Where are the electrons of Bk³¹⁺?

The berkelium ion Bk³¹⁺ has 66 electrons and a fixed nucleus, with H = Σᵢ(−½∇ᵢ² − 97/rᵢ) + W (continuum, nonrelativistic, atomic units), where W sums 1/rᵢⱼ over 2145 pairs. Let n count the electrons within R of the nucleus. Bound ⟨n⟩ in an exact ground state, of energy E, for R = 0.021, 0.07, 0.18, 0.33 and 0.83 bohr.

Bounds are rounded outwards (lower ones down, upper ones up). The gap and percentages come from the printed numbers.

The Hartree–Fock determinant [Kr] 4d¹⁰ 4f¹⁴ 5s² 5p⁴ ³P gives E ≤ −28684. So for any number t, a lower bound L on H + tn gives, in the ground state, t⟨n⟩ ≥ L − E ≥ L + 28684. Smearing the 66 electrons to Gaussians of width s lowers their repulsion, and their difference from a screening charge (charges q shaped like exp(−r²/a²)) has a positive Coulomb energy. Dropping that square gives Onsager's inequality W ≥ Σᵢu(rᵢ) − D, with u(r) = maxₛ[Σq erf(r/√(a² + s²))/r − 1/(√(2π)s)] and D = ΣΣqq′/√(π(a² + a′²)). That leaves independent electrons, whose lowest levels we add up. At t = 0, (q, a) = (2.9, 0.019), (12, 0.067), (26.6, 0.19), (24.1, 0.38) gives D ≤ 8692.51 (the unrounded sum of self-energies near 177, 857, 1486, 610 and cross terms near 564, 456, 207, 1788, 846, 1703). At a few radii, with one term for each Gaussian and the smeared electron's self-energy last, adding the terms as rounded:

r | best s | u(r) | screened charge 97 − ru
0.01 | 0.011 | 139 + 198 + 158 + 72 − 36 = 531 | 91.7
0.02 | 0.013 | 113 + 193 + 157 + 71 − 31 = 503 | 86.9
0.05 | 0.023 | 57.0 + 163.6 + 153.3 + 71.0 − 17.3 = 427.6 | 75.6
0.1 | 0.035 | 29.0 + 112.6 + 142.5 + 69.7 − 11.4 = 342.4 | 62.8
0.2 | 0.060 | 14.5 + 59.9 + 112.3 + 64.8 − 6.6 = 244.9 | 48.0
0.5 | 0.15 | 5.80 + 24.00 + 53.01 + 44.18 − 2.66 = 124.33 | 34.8
1 | 0.38 | 2.90 + 12.00 + 26.58 + 23.90 − 1.05 = 64.33 | 32.7

Lower bounds on the filled levels of −½∇² − 97/r + u are 1s² −4189.75, 2s² −769.31, 2p⁶ −749.03, 3s² −224.63, 3p⁶ −214.15, 3d¹⁰ −193.99, 4s² −83.18, 4p⁶ −78.10, 4d¹⁰ −68.46, 4f¹⁴ −55.04, 5s² −40.79, 5p⁴ −38.50, so E ≥ −20412.06 − 8692.51 ≥ −29105. That gap, 421 or 1.5% of the upper bound's size, gets divided by t, so t can't be small, while a large t distorts the atom.

The term tn is a barrier of radius R for t > 0, which bounds the count from below, and a well for t < 0, which bounds it from above. The screening is refitted each time. The table has the best t tried from a round series, and, if that gives information, a smaller and a larger one.

R | t | L | count
0.021 | 1000 | −27154 | ≥ 1.5
0.021 | 2000 | −25413 | ≥ 1.6
0.021 | 5000 | −21796 | ≥ 1.3
0.021 | −700 | −30607 | ≤ 2.8
0.021 | −1500 | −32482 | ≤ 2.6
0.021 | −3000 | −36607 | ≤ 2.7
0.07 | 200 | −27189 | ≥ 7.4
0.07 | 500 | −24691 | ≥ 7.9
0.07 | 1000 | −21825 | ≥ 6.8
0.07 | −150 | −30679 | ≤ 13.3
0.07 | −300 | −32388 | ≤ 12.4
0.07 | −700 | −37739 | ≤ 13.0
0.18 | 70 | −27233 | ≥ 20.7
0.18 | 150 | −25322 | ≥ 22.4
0.18 | 300 | −22683 | ≥ 20.0
0.18 | −70 | −31173 | ≤ 35.6
0.18 | −150 | −33854 | ≤ 34.5
0.18 | −300 | −39764 | ≤ 37.0
0.33 | 30 | −27779 | ≥ 30.1
0.33 | 70 | −26284 | ≥ 34.2
0.33 | 150 | −23777 | ≥ 32.7
0.33 | −50 | −31644 | ≤ 59.2
0.33 | −100 | −34416 | ≤ 57.4
0.33 | −200 | −40614 | ≤ 59.7
0.83 | 20 | −27827 | ≥ 42.8
0.83 | 50 | −26057 | ≥ 52.5
0.83 | 100 | −23813 | ≥ 48.7
0.83 | −1000 | −95073 | ≤ 66.4 (no information)

For the barrier of height 70 and radius 0.33, (q, a) = (4.1, 0.023), (17.4, 0.088), (15.5, 0.3), (28.8, 0.46) gives D ≤ 7213.55 and, per electron, the lower bounds 1s² −4163.22, 2s² −739.53, 2p⁶ −719.75, 3s² −187.17, 3p⁶ −177.34, 3d¹⁰ −158.97, 4s² −72.84, 4p⁶ −67.49, 4d¹⁰ −57.05, 4f¹⁴ −41.90, 5s² −36.65, 5p⁴ −34.29, so H + tn ≥ −19070.26 − 7213.55 ≥ −26284. Hence ⟨n⟩ ≥ (−26284 + 28684)/70 ≥ 34.2. Keeping the screening of t = 0 would give only 31.7.

For the well of depth 100 and radius 0.33, (q, a) = (2.7, 0.018), (10.6, 0.061), (40.1, 0.19), (12.5, 0.29) gives D ≤ 10306.09 and, per electron, the lower bounds 1s² −4245.29, 2s² −830.22, 2p⁶ −808.96, 3s² −294.43, 3p⁶ −283.14, 3d¹⁰ −261.12, 4s² −132.66, 4p⁶ −129.26, 4d¹⁰ −123.74, 4f¹⁴ −118.28, 5s² −45.69, 5g⁴ −44.97, so H + tn ≥ −24109.14 − 10306.09 ≥ −34416. Hence ⟨n⟩ ≤ (−34416 + 28684)/(−100) ≤ 57.4. Keeping the screening of t = 0 would give only 58.8.

Taking the best rows, and that the count lies between 0 and 66:

R | subshells with ⟨r⟩ < R | determinant's count | certified count | enclosed charge 97 − ⟨n⟩
0.021 | 1s | 2.0 | 1.6 to 2.6 | 94.4 to 95.4
0.07 | 1s 2s 2p | 10.0 | 7.9 to 12.4 | 84.6 to 89.1
0.18 | 1s 2s 2p 3s 3p 3d | 27.7 | 22.4 to 34.5 | 62.5 to 74.6
0.33 | 1s 2s 2p 3s 3p 3d 4d 4f | 46.4 | 34.2 to 57.4 | 39.6 to 62.8
0.83 | 1s 2s 2p 3s 3p 3d 4s 4p 4d 4f 5s 5p | 65.0 | 52.5 to 66.0 | 31.0 to 44.5

The intervals span 50%, 45%, 44%, 50% and 21% of the determinant's counts. On average at most 13.5 electrons lie beyond 0.83 bohr.